Proving the ground-state spin of a seven-site cluster with seven bonds as a site energy varies

The seven sites have one orbital each, and the seven bonds are 1–2–3–4, 1–5, 3–5, 3–6 and 3–7. The Hamiltonian is H = −t Σ hᵢⱼ + Σ εᵢnᵢ + U Σ nᵢ↑nᵢ↓, where hᵢⱼ = Σσ (c†ᵢσ cⱼσ + h.c.) hops along a bond. Here t = 1 and U = 4, so energies are in units of t. The site energy εᵢ is 1 on site 1, and 0 elsewhere.

Let H(λ) be this Hamiltonian with the energy of sites 2 and 5 lowered by λ. E(S) is the finite model's lowest energy with four electrons and total spin S. Which spin is lowest at each point of 1 ≤ λ ≤ 6?

Lower bounds are rounded down, intervals where the spin is proved are rounded inwards, and those that contain a crossing outwards. Percentages come from the printed intervals.

Values on a grid prove nothing in between, but each E is a minimum of functions linear in λ, and so is concave. It therefore lies above the chord through any two lower bounds, between their points, and below the straight line ⟨H(λ)⟩ of any one trial state, whose slope is that state's occupation of the shifted sites, with a minus sign. The lower bounds below come from verified Cholesky factorizations (the numbers of multiplets are 196 for S = 0 and 210 for S = 1; 0.5 s in all), and the lines from the lowest state at each point, rounded upwards.

λ | E(0) ≥ | line above E(0) | E(1) ≥ | line above E(1) | other spins ≥
1 | −6.1614 | −4.5775 − 1.5838λ | −5.9919 | −4.1472 − 1.8445λ | −4.7449
1.7 | −7.3180 | −4.3972 − 1.7181λ | −7.3168 | −4.0158 − 1.9417λ | −5.9889
2 | −7.8416 | −4.2971 − 1.7722λ | −7.9059 | −3.9337 − 1.986λ | −6.5334
3 | −9.7173 | −3.6894 − 2.0092λ | −9.9752 | −3.4955 − 2.1598λ | −8.3856
4 | −12.0392 | −1.153 − 2.7215λ | −12.2376 | −2.7713 − 2.3665λ | −10.2795
4.43 | −13.2713 | −0.0338 − 2.9881λ | −13.2737 | −2.4126 − 2.4517λ | −11.1030
4.5 | −13.4816 | 0.1122 − 3.0208λ | −13.4458 | −2.354 − 2.4648λ | −11.2374
6 | −18.3770 | 2.3189 − 3.4493λ | −17.3217 | −1.2231 − 2.683λ | −14.1411

The lines above E(0) from λ = 4.5 and 6 meet at λ ≈ 5.14982, at a height of −15.4444. The nearest rival chord, under E(1), is at −15.1249 there and clears both ends too, so S = 0 on that whole interval. Between λ = 1.7 and 2, the chord under E(1) minus the line −4.3972 − 1.7181λ above E(0) goes from 0.00117 to −0.0725, which gives S = 0 from 1.7 up to 1.7047. Between λ = 4.43 and 4.5, the chord under E(0) minus the line −2.4126 − 2.4517λ above E(1) goes from 0.002331 to −0.03635, which gives S = 1 from 4.43 up to 4.4342. The points were chosen one at a time, each near the middle of a long stretch that was still open. Using every interval's chords and the lines from its two ends, they decide this much:

point added | proved | share of the range left open
1 and 6 | S = 0 on (1, 1.24) and (5.11, 6) | 77%
4 | S = 0 on (1, 1.34) and (4.84, 6); S = 1 on (3.52, 4.24) | 56%
2 | S = 0 on (1, 1.54) and (4.84, 6); S = 1 on (1.8, 2.56) and (3.26, 4.24) | 31%
3 | S = 0 on (1, 1.54) and (4.84, 6); S = 1 on (1.8, 4.24) | 17%
4.5 | S = 0 on (1, 1.54) and (4.45, 6); S = 1 on (1.8, 4.41) | 6.0%
1.7 | S = 0 on (1, 1.704) and (4.442, 6); S = 1 on (1.707, 4.414) | 0.62%
4.43 | S = 0 on (1, 1.7047) and (4.435, 6); S = 1 on (1.7067, 4.4342) | 0.056%

The singlet and the triplet cross somewhere in 1.7047 ≤ λ ≤ 1.7067. At λ = 1.7 their lines' slopes are −1.7181 and −1.9417, so raising λ favours the triplet. The triplet and the singlet cross somewhere in 4.4342 ≤ λ ≤ 4.4350. At λ = 4.43 their lines' slopes are −2.4517 and −2.9881, so raising λ favours the singlet.